Weighted cluster bounds for the attractive Hubbard model on a two-dimensional net with four-rings and four sites per cell at n = 1

Spin-½ electrons move on an infinite two-dimensional lattice with sites A, B, C and D in each cell. Each cell's bonds, with the far end's cell offset in brackets, are of three types:
  α: A–B, B–C
  β: A–D, C–D
  γ: D–D(1,0), D–D(1,1)
Coordination numbers are 2 for A, B and C, and 6 for D.

  H = −Σ_bonds t T_ij + Σ_sites (U/2) q_i²,

with T_ij = Σ_σ (c†_iσ c_jσ + h.c.) and q_i = n_i − 1. Here t = 1 and U = −8. There is n = 1 electron per site, and e is the ground-state energy per site. How well do clusters of 2 to 8 sites, and stars, bound e from below?

Bounds are rounded outwards (lower ones down, upper ones up), and levels are rounded down unless marked “about”. Unless stated otherwise, gaps and percentages come from the printed numbers.

Single bonds. Sharing each site's terms equally among its bonds writes H as a sum of two-site operators h.
  α, 2 per cell (1 = A, 2 = B): h = −T_12 − 2(q_1² + q_2²). With N = 0 to 4 electrons the lowest levels are −4, −3, −2 − 2√2 ≥ −4.8285, −3 and −4.
  β, 2 per cell (1 = A, 2 = D): h = −T_12 − 2 q_1² − (2/3) q_2². The levels are −8/3, −4/3 − (1/3)√13 ≥ −2.5352, −4/3 − (2/3)√13 ≥ −3.7371, −4/3 − (1/3)√13 ≥ −2.5352 and −8/3.
  γ, 2 per cell (1 = D, 2 = D): h = −T_12 − (2/3)(q_1² + q_2²). The levels are −4/3, −5/3, −2/3 − (2/3)√10 ≥ −2.7749, −5/3 and −4/3.
The minima add, so e ≥ [2 × (−4.8285) + 2 × (−3.7371) + 2 × (−2.7749)]/4 ≥ −5.6703.

Stars. Give each site its own terms and half of each of its bonds. Its neighbours then enter through a single orbital 2, with hopping ½√(Σt²).
  A and C: Σt² = 2 × 1², so h = −√0.5 T_12 − 4 q_1², with lowest levels −4, −2 − 1.5√2 ≥ −4.1214, −2 − √6 ≥ −4.4495, −2 − 1.5√2 ≥ −4.1214 and −4 for N = 0 to 4.
  B: Σt² = 2 × 1², so h = −√0.5 T_12 − 4 q_1², with lowest levels −4, −2 − 1.5√2 ≥ −4.1214, −2 − √6 ≥ −4.4495, −2 − 1.5√2 ≥ −4.1214 and −4 for N = 0 to 4.
  D: Σt² = 6 × 1², so h = −√1.5 T_12 − 4 q_1², with lowest levels −4, −2 − 0.5√22 ≥ −4.3453, −2 − √10 ≥ −5.1623, −2 − 0.5√22 ≥ −4.3453 and −4 for N = 0 to 4.
So e ≥ [2 × (−4.4495) − 4.4495 − 5.1623]/4 = −4.6277.

Upper bounds come from trial states. Uncorrelated sites, filled at random so as to minimize just the on-site terms, have energy −4. A Hartree–Fock state in a doubled cell (densities that differ by up to 1.89 on equivalent sites) gives e ≤ −4.3524. Separate strips holding 11/12 of the bonds, in matrix-product states of bond dimension 120, give e ≤ −4.3919. A gap is the distance from a lower bound to −4.3919, relative to the energy −4 + 4.3919 = 0.3919 gained over the uncorrelated sites.

Anderson's clusters. Averaging a ground state over the lattice's symmetries keeps its energy and gives equivalent terms equal means. The equivalent sites are A ~ C. So if a cluster operator h has the same total coefficient, for each type of term, as one cell of H, then 4e = ⟨h⟩, which is at least the lowest level λ of h over all sectors of particle number and Sᶻ. Particle–hole symmetry makes a chemical potential unnecessary. A cluster's means refer to the lowest state of h, or to a mixture if there are several. Several clusters (I, II, …) may share h, and then their λ add. In equal sharing, each of them counts once for every symmetric copy that it has per cell. The table gives the lower bound on e when each total is shared equally, and when the shares are optimized. Sites are named by position, so B10 is site B of cell (1,0).
row | sites | shape | bonds | largest sector | equal weights | optimized | gap | seconds
(a) | A00 B00 D00; A00 D00 D10 | path; path | 1α 1β; 1β 1γ | 9 | −5.2704 | −5.0529 | 169% | 0.2
(b) | A00 B00 D00 D10 | path | 1α 1β 1γ | 36 | −5.0397 | −5.0323 | 163% | <0.1
(c) | A00 B00 C00 D00 D10 | 4-ring, one dangling site | 2α 2β 1γ | 100 | −4.8756 | −4.8710 | 122% | <0.1
(d) | A00 B00 C00 D00 A10 D10 | 4-ring, two dangling sites | 2α 3β 1γ | 400 | −4.8950 | −4.8630 | 120% | 0.3
(e) | A00 B00 C00 D00 D10 D11 | 4-ring, two dangling sites | 2α 2β 2γ | 400 | −4.6812 | −4.6246 | 59% | 0.2
(f) | A00 B00 C00 D00 D10 D11 D21 | two 4-rings | 2α 2β 4γ | 1225 | −4.6109 | −4.5666 | 45% | 0.8
(g) | A00 B00 C00 D00 A10 B10 D10 | 4-ring, three dangling sites | 3α 3β 1γ | 1225 | −4.9055 | −4.8622 | 120% | 0.8
(h) | A00 B00 C00 D00 A10 B10 C10 D10 | two 4-rings | 4α 4β 1γ | 4900 | −4.8528 | −4.8528 | 118% | 2
With equal weights (d), (g) and (h) each lose to some smaller cluster. Optimized, (f) with 7 sites beats every equal-weight row.

Number the sites as listed, from 1. Row (a) has bonds α 12, β 13 in I and β 12, γ 23 in II. Its optimized weights round to
  h on I = −2 T_12 − 1.26 T_13 − 8.02 q_1² − 4 q_2² + 0.11 q_3².
  h on II = −0.74 T_12 − 2 T_23 + 0.02 q_1² − 2.92 q_2² − 1.19 q_3².
With 0, 1, 2, … electrons the lowest levels are about −11.91, −12.23, −13.462, −13.462, −13.462, −12.23, −11.91 on I; −4.09, −4.61, −6.749, −6.753, −6.749, −4.61, −4.09 on II. The proved minima give e ≥ [−13.4620 − 6.7533]/4 ≥ −5.0539. A separate certificate, not shown, has less rounded coefficients, and its own minima over all particle numbers give −5.0529.

Row (d) has bonds α 12 23, β 14 34 56, γ 46. Its optimized weights round to
  h = −2(T_12 + T_23)/2 − 1.76(T_14 + T_34)/2 − 0.24 T_56 − 2 T_46 − 8.01(q_1² + q_3²)/2 + 0.01 q_5² − 4 q_2² − 2.9 q_4² − 1.1 q_6².
The levels are about −16.00, −16.41, −18.75, −18.77, −19.439, −19.452, −19.452, −19.452, −19.439, −18.77, −18.75, −16.41, −16.00. The proved minimum gives e ≥ −19.4517/4 ≥ −4.8630.

Row (e) has bonds α 12 23, β 14 34, γ 45 46. Its optimized weights round to
  h = −2(T_12 + T_23)/2 − 2(T_14 + T_34)/2 − 2(T_45 + T_46)/2 − 8(q_1² + q_3²)/2 − 4 q_2² − 3.8 q_4² − 0.2(q_5² + q_6²)/2.
The levels are about −16.00, −16.44, −17.86, −17.79, −18.498, −18.44, −18.498, −18.44, −18.498, −17.79, −17.86, −16.44, −16.00. The proved minimum gives e ≥ −18.4982/4 ≥ −4.6246.

Row (f) has bonds α 12 23, β 14 34, γ 45 46 57 67. In its certificate, h is the sum over rows of the coefficient times the average of the operators.
operators | equal share | mean at equal shares (uncertified) | optimized coefficient, rounded
T_ij on γ bonds, total −2:
  T_45, T_46 | 1/2 | 0.53 | −1.62
  T_57, T_67 | 1/2 | 0.95 | −0.38
q_i² on D, total −4:
  q_4² | 1/4 | 0.81 | −3.23
  q_5², q_6² | 1/2 | 0.86 | −0.88
  q_7² | 1/4 | 0.81 | 0.11
The terms that leave no choice add −2(T_12 + T_23)/2 − 2(T_14 + T_34)/2 − 8(q_1² + q_3²)/2 − 4 q_2².
The levels are about −16.00, −16.33, −17.54, −17.71, −18.14, −18.271, −18.266, −18.271, −18.266, −18.271, −18.14, −17.71, −17.54, −16.33, −16.00. The proved minimum gives e ≥ −18.2712/4 = −4.5678. A separate certificate with less rounded coefficients gives −4.5666. Equal weights let ⟨T_57⟩ exceed ⟨T_45⟩ by 0.42, and the optimum brings both to about 0.81.

Reweighting (f) gains 0.0443, or 20% of its gap at equal weights. By the unrounded bounds of separate runs, reweighting only T_ij gives 26% of that gain and only q_i² gives 21%.

The gap 0.1747 of (f) splits among the terms of H by the difference of their uncertified means:
term | coefficient per site | mean in the bound | in the best trial state | part of the gap
T_ij on α bonds | −0.5 | 0.61079 | 0.60084 | 0.0050
T_ij on β bonds | −0.5 | 0.51353 | 0.52073 | −0.0036
T_ij on γ bonds | −0.5 | 0.81304 | 0.29720 | 0.2579
q_i² on A and C | −2 | 0.93021 | 0.93575 | −0.0111
q_i² on B | −1 | 0.92890 | 0.93243 | −0.0035
q_i² on D | −1 | 0.80852 | 0.87858 | −0.0701
These approximate parts add up to 0.1746.

Result: −4.5666 ≤ e ≤ −4.3919, a gap of 45%. The lower bound comes from the separate certificate for row (f). The best mean-field energy found, −4.3524, is too high by 0.0395 to 0.2142.